The spinless Salpeter equation for a particle of mass 1 in the Pöschl–Teller well

In the continuum in three dimensions (ħ = c = 1), H = √(p² + 1) + V(r), with V = −0.4 sech²(0.25r). Bound the lowest level E for ℓ = 0 and 1. Gaps are relative to the binding energy below 1.

Bounds are rounded outwards (lower ones down, upper ones up). Gaps and other percentages come from the printed numbers.

Two local substitutes for the root give lower bounds. One is Herbst's inequality, which in the sector ℓ is |p| ≥ C/r with C = 2Γ(ℓ/2 + 1)²/Γ(ℓ/2 + ½)². It's applied after √(p² + 1) ≥ s|p| + √(1 − s²) for any s in [0, 1]. The other uses that the square root is operator monotone: for any φ(r), 1 + p² ≥ M = 1 + φ′ + (2ℓ + 2)φ/r − φ², so H ≥ V + √M if M ≥ 0. From above, the root lies below each tangent (1 + p² + μ²)/(2μ), which gives a Schrödinger operator, and Ritz's method can take it exactly in momentum space. All bounds are proved in interval arithmetic. Brackets show the gap to the best bound on the other side.

For ℓ = 0, where the binding energy is about 0.147 (uncertified):
- With C = 2/π and s = 0.35, V + 0.35C/r ≥ −0.2051, with its minimum at r ≈ 1.8, and the mass adds about 0.9367, so E ≥ 0.731 (83%).
- φ = 5r/(25 + r²) gives M = 1 + 15/(25 + r²) − 35r²/(25 + r²)² and E ≥ 0.842 (7.3%), tightest at r ≈ 3.0.
- φ = 3.07r/(25 + r²) + 6.746r/(100 + r²) gives M = 1 + 9.21/(25 + r²) + 20.238/(100 + r²) − 15.5649r²/(25 + r²)² − 41.42044r²/((100 + r²)(25 + r²)) − 59.000516r²/(100 + r²)² and E ≥ 0.85216 (0.40%), tightest at r ≈ 2.4 and 6.0.
- The best φ solves a Klein–Gordon problem: a validated node count shows 1 + p² ≥ max(0.85241 − V, 0)², so E ≥ 0.85241 (0.23%).
- The nonrelativistic tangent μ = 1 adds 1 to the level of p²/2 + V, at most −0.139455, so E ≤ 0.86055 (5.5%).
- The tangent μ = 1.098 adds about 1.004373 to the level of p²/2.196 + V, at most −0.148225, so E ≤ 0.85615 (2.5%).
- The radial function e^(−0.47r) has ⟨V⟩ ≈ −0.237438 and ⟨p²⟩ = 0.2209, so Jensen's inequality would put its kinetic term below 1.104944. Its momentum density, ∝ p²/(p² + 0.2209)⁴, gives about 1.097147, so E ≤ 0.85971 (5.0%).
- Polynomials of 4, 6 and 8 terms times e^(−r) give E ≤ 0.8528427, 0.8527479 and 0.8527476 (1 s).
So 0.85241 ≤ E ≤ 0.8527476, a gap of 0.23%. The last Ritz step gained under 0.1% of that.

For ℓ = 1, where the binding energy is about 0.0318 (uncertified):
- With C = π/2 and s = 0.46, V + 0.46C/r ≥ 0, with its minimum at r → ∞, and the mass adds about 0.88792, so E ≥ 0.8879 (253%).
- φ = 4.8r/(25 + r²) gives M = 1 + 24/(25 + r²) − 32.64r²/(25 + r²)² and E ≥ 0.9607 (24%), tightest at r ≈ 4.3.
- φ = 3.64r/(25 + r²) + 3.31r/(100 + r²) gives M = 1 + 18.2/(25 + r²) + 16.55/(100 + r²) − 20.5296r²/(25 + r²)² − 24.0968r²/((100 + r²)(25 + r²)) − 17.5761r²/(100 + r²)² and E ≥ 0.96739 (2.8%), tightest at r ≈ 3.7 and 9.6.
- The best φ gives E ≥ 0.96807 (0.64%).
- The nonrelativistic tangent μ = 1 adds 1 to the level of p²/2 + V, at most −0.023920, so E ≤ 0.97608 (25%).
- The tangent μ = 1.1 adds about 1.004545 to the level of p²/2.2 + V, at most −0.032987, so E ≤ 0.97156 (11%).
- The radial function r e^(−0.47r) has ⟨V⟩ ≈ −0.131169 and ⟨p²⟩ = 0.2209, so Jensen's inequality would put its kinetic term below 1.104944. Its momentum density, ∝ p⁴/(p² + 0.2209)⁶, gives about 1.100620, so E ≤ 0.96946 (4.4%).
- Polynomials of 4, 6 and 8 terms times r e^(−0.8r) give E ≤ 0.968642, 0.968292 and 0.968272 (1.3 s).
So 0.96807 ≤ E ≤ 0.968272, a gap of 0.64%. The last Ritz step gained 9.9% of that.

The step from ℓ = 0 to ℓ = 1 is therefore between 0.11532 and 0.11587.